Heat-bath dynamics of sequences of 5 letters with forbidden neighbours

Each site of an infinite chain holds one of a, b, c, d, e. There may be no string dd, de, ed or ee. All allowed configurations have equal weight. At rate 1 each site is redrawn given all the others. Bound the generator's gap Δ in equilibrium.

All bounds are rounded outwards (lower ones down, upper ones up). The percentage width comes from the printed bounds, as does the percentage after “at least”, which is rounded down.

Minus the generator is H = Σhᵢ, with projectors hᵢ = 1 − (conditional average over site i). In each context, with a dot for that site, the odds of a:b:c:d:e are
1:1:1:1:1 in a·a a·b a·c b·a b·b b·c c·a c·b c·c
1:1:1:0:0 in a·d a·e b·d b·e c·d c·e d·a d·b d·c d·d d·e e·a e·b e·c e·d e·e
The moves connect all fillings of 2 or more sites, so only constants are invariant.

Path coupling gives Δ ≥ κ if a one-site difference between two copies always heals faster, by κ, than it spreads. The same update rule extends to forbidden configurations, so the copies may pass through those. The difference heals at rate 1, and spreads at the total variation by which it shifts a neighbour's law. When the site beyond is a, b, c, d, e, that is:
difference | either side | worst total
a/b | 0, 0, 0, 0, 0 | 0
a/c | 0, 0, 0, 0, 0 | 0
a/d | 2/5, 2/5, 2/5, 0, 0 | 4/5
a/e | 2/5, 2/5, 2/5, 0, 0 | 4/5
b/c | 0, 0, 0, 0, 0 | 0
b/d | 2/5, 2/5, 2/5, 0, 0 | 4/5
b/e | 2/5, 2/5, 2/5, 0, 0 | 4/5
c/d | 2/5, 2/5, 2/5, 0, 0 | 4/5
c/e | 2/5, 2/5, 2/5, 0, 0 | 4/5
d/e | 0, 0, 0, 0, 0 | 0
So κ = 1 − 4/5 = 1/5.

H² is H plus anticommutators, and only nearby ones can be negative. They obey {hᵢ,hⱼ} ≥ −c(hᵢ + hⱼ), with c the largest canonical correlation below 1 between the two sites, given the rest. The leading cases, one for each nonzero value:
context | joint weights | c²
a··a | [[1,1,1,1,1], [1,1,1,1,1], [1,1,1,1,1], [1,1,1,0,0], [1,1,1,0,0]] | 4/25
So c ≤ 2/5: H² ≥ (1 − 2c)H gives Δ ≥ 1/5.

The transfer matrix on a, b, c, d, e is [[1,1,1,1,1], [1,1,1,1,1], [1,1,1,1,1], [1,1,1,0,0], [1,1,1,0,0]]. From x³(x² − 3x − 6) = 0 its top eigenvalue is (3 + √33)/2, with eigenvector (1, 1, 1, 0.6861, 0.6861). Unrounded, these give P(a) = 0.254, P(b) = 0.254, P(c) = 0.254, P(d) = 0.119, P(e) = 0.119.

Upper bounds. A test function Σₓe^(ikx)uₓ gives Δ ≤ f/S, its Dirichlet form over its variance, per site. Below, [w] is 1 where the string w occurs and 0 elsewhere. For u = [d] at k = π, f sums probability × rate × |change|² over one direction of each move that contributes: (d→a) 0.1194418 × 1/5 × 1; (d→b) 0.1194418 × 1/5 × 1; (d→c) 0.1194418 × 1/5 × 1; (e→d) 0.1194418 × 1/5 × 1. S is the Fourier sum of the covariances at all distances, and both come from unrounded values. The best few distinct bounds from each length of string, with k the best multiple of π/2 or π/3 for each u:
u | mean | covariance at distance 0, 1, … | k | S | f | Δ ≤
[a] | 0.254 | 0.189, −0.00634, 0.00199 | π | 0.2078 | 0.1851 | 0.891
[d] | 0.119 | 0.105, −0.0143, 0.00448 | π | 0.14676 | 0.095553 | 0.652
[a] − [b] | 0 | 0.507, 0, 0 | 0 | 0.507 | 0.507 | 1
[a] − [d] | 0.134 | 0.355, −0.0396, 0.0124 | π | 0.4706 | 0.3284 | 0.698
[aa] | 0.0580 | 0.0547, 0.00990, −0.000332 | 0 | 0.0740 | 0.109 | 1.48
[ad] | 0.0398 | 0.0382, −0.00159, 0.000498 | π | 0.0428 | 0.0584 | 1.37
Optimizing u on 2, 3, 4 sites (16, 72, 312 parameters, 0.5 s) gives Δ ≤ 0.412, 0.401, 0.401 at k = π.

Lower bounds. Let εₘ be the least nonzero level of m consecutive terms with the worst fixed boundary. Terms more than 1 apart commute, so their products are ≥ 0, and ‖h‖ ≤ 1. Squaring the block and adding its translates, as Knabe did, then gives Δ ≥ (mεₘ − 1)/(m − 1). Gosset and Mozgunov's weights j(m + 1 − j) on the terms give (25/18)(ε₃ − 3/10) at m = 3. A semidefinite program also finds a γ for which H² − γH splits into positive m-term pieces and positive distant products, so Δ ≥ γ.
m | largest matrix | εₘ ≥ | that boundary | Knabe | Gosset–Mozgunov | unknowns in the program | γ | seconds
2 | 21 | 3/5 | a…a | 1/5 | 1/5 | 138 | 0.200 | 0.1
3 | 93 | 0.5165 | a…a | 0.274 | 0.300 | 3294 | 0.382 | 10

So 0.382 ≤ Δ ≤ 0.401, a width of 4.7% of the upper bound. The level ε₃ exceeds Δ by at least 28%.